Bound states of a network with three attractive vertices and one lead

The wires are AB, AC, CE, CF, DF of length 1; AD of length 2; BC, BE, EF of length 3. A half-infinite lead starts at D. A continuous ψ has the energy ∫ψ′² + Σαψ(vertex)², with α = −3/2 at A and C; α = −1/2 at E; α = 0 at B, D and F. Count the levels λ = −κ² below the continuum, and bound them.

Bounds on λ and κ are rounded outwards (lower ones down, upper ones up), and for the supersolution κ coth κℓ is rounded down and κ/sinh κℓ up. Percentages and factors come from the printed bounds, and are rounded up.

For given vertex values, named after the vertices, the least energy is approached with ψ linear on the wires and nearly constant on the leads:

A² + 5B²/3 + 11C²/6 + 3D²/2 + 7E²/6 + 7F²/3 − 2AB − 2AC − AD − 2BC/3 − 2BE/3 − 2CE − 2CF − 2DF − 2EF/3
= (3/2)(D − A/3 − 2F/3)² + (5/6)(A − 6B/5 − 6C/5 − 2F/5)² + (7/15)(B − 23C/7 − 5E/7 − 6F/7)² − (185/42)(C + 88E/185 + 114F/185)² + (2137/1110)(E + 746F/2137)² + (5617/2137)F².

With one negative square, there is exactly one negative level.

Cutting every wire at its midpoint lowers all levels, and forcing ψ = 0 at a vertex's neighbours raises the lowest. Either way, each attractive vertex is left at the centre of a star, whose κ solves one equation.

vertex | cut star | pinned star
A | κ[2 tanh(κ/2) + tanh(κ)] = 3/2, κ ≤ 0.935 | unbound: Σ1/ℓ = 5/2 ≥ 3/2
C | κ[3 tanh(κ/2) + tanh(3κ/2)] = 3/2, κ ≤ 0.777 | unbound: Σ1/ℓ = 10/3 ≥ 3/2
E | κ[tanh(κ/2) + 2 tanh(3κ/2)] = 1/2, κ ≤ 0.397 | unbound: Σ1/ℓ = 5/3 ≥ 1/2

So λ₁ ≥ −0.875. No pinned star binds, though the network does.

For given vertex values, the least energy plus κ²∫ψ² is a quadratic form. Its matrix Q has the diagonal α + κ×(leads) + Σκ coth κℓ and the off-diagonals −κ/sinh κℓ. At κ = 0.58, (κ coth κℓ, κ/sinh κℓ) is (1.109, 0.947) for ℓ = 1; (0.706, 0.404) for ℓ = 2; (0.616, 0.211) for ℓ = 3. Rounded down and applied to (51, 27, 42, 18, 28, 23), Q gives

A: 1.424×51 − 0.947×(27 + 42) − 0.404×18 = 0.009
B: 2.341×27 − 0.947×51 − 0.211×(42 + 28) = 0.14
C: 2.443×42 − 0.947×(51 + 28 + 23) − 0.211×27 = 0.315
D: 2.395×18 − 0.404×51 − 0.947×23 = 0.725
E: 1.841×28 − 0.211×(27 + 23) − 0.947×42 = 1.224
F: 2.834×23 − 0.947×(42 + 18) − 0.211×28 = 2.454

Such a positive vector with no negative row (a supersolution) makes Q positive semidefinite, so λ₁ ≥ −0.3364. In general Q has one negative pivot for each level below −κ². Take the pivots from A to F.

At κ = 0.571 they are 1.41, 1.69, 1.37, 2.10, 0.927, 0.017, and at 0.57 the negative one is F's −0.015, so −0.3261 ≤ λ₁ ≤ −0.3249.

Against that upper bound, κ² of the deepest cut star overstates the binding energy by at most a factor of 2.7, and the supersolution, with κ set just above the numerical ground state's, overstates it by at most 3.6%.

With R the inverse of the zero-energy form's matrix, changing one α by −1/Rᵥᵥ makes that form singular, and a level passes through zero.

vertex | α | Rᵥᵥ | the count becomes
A | −3/2 | 0.1278 | 2 for α < about −9.32
B | 0 | 0.3548 | 2 for α < about −2.82
C | −3/2 | −0.03240 | 0 for α ≥ about 29.4
D | 0 | 0.6495 | 2 for α < about −1.54
E | −1/2 | 0.5658 | 2 for α < about −2.27
F | 0 | 0.3805 | 2 for α < about −2.63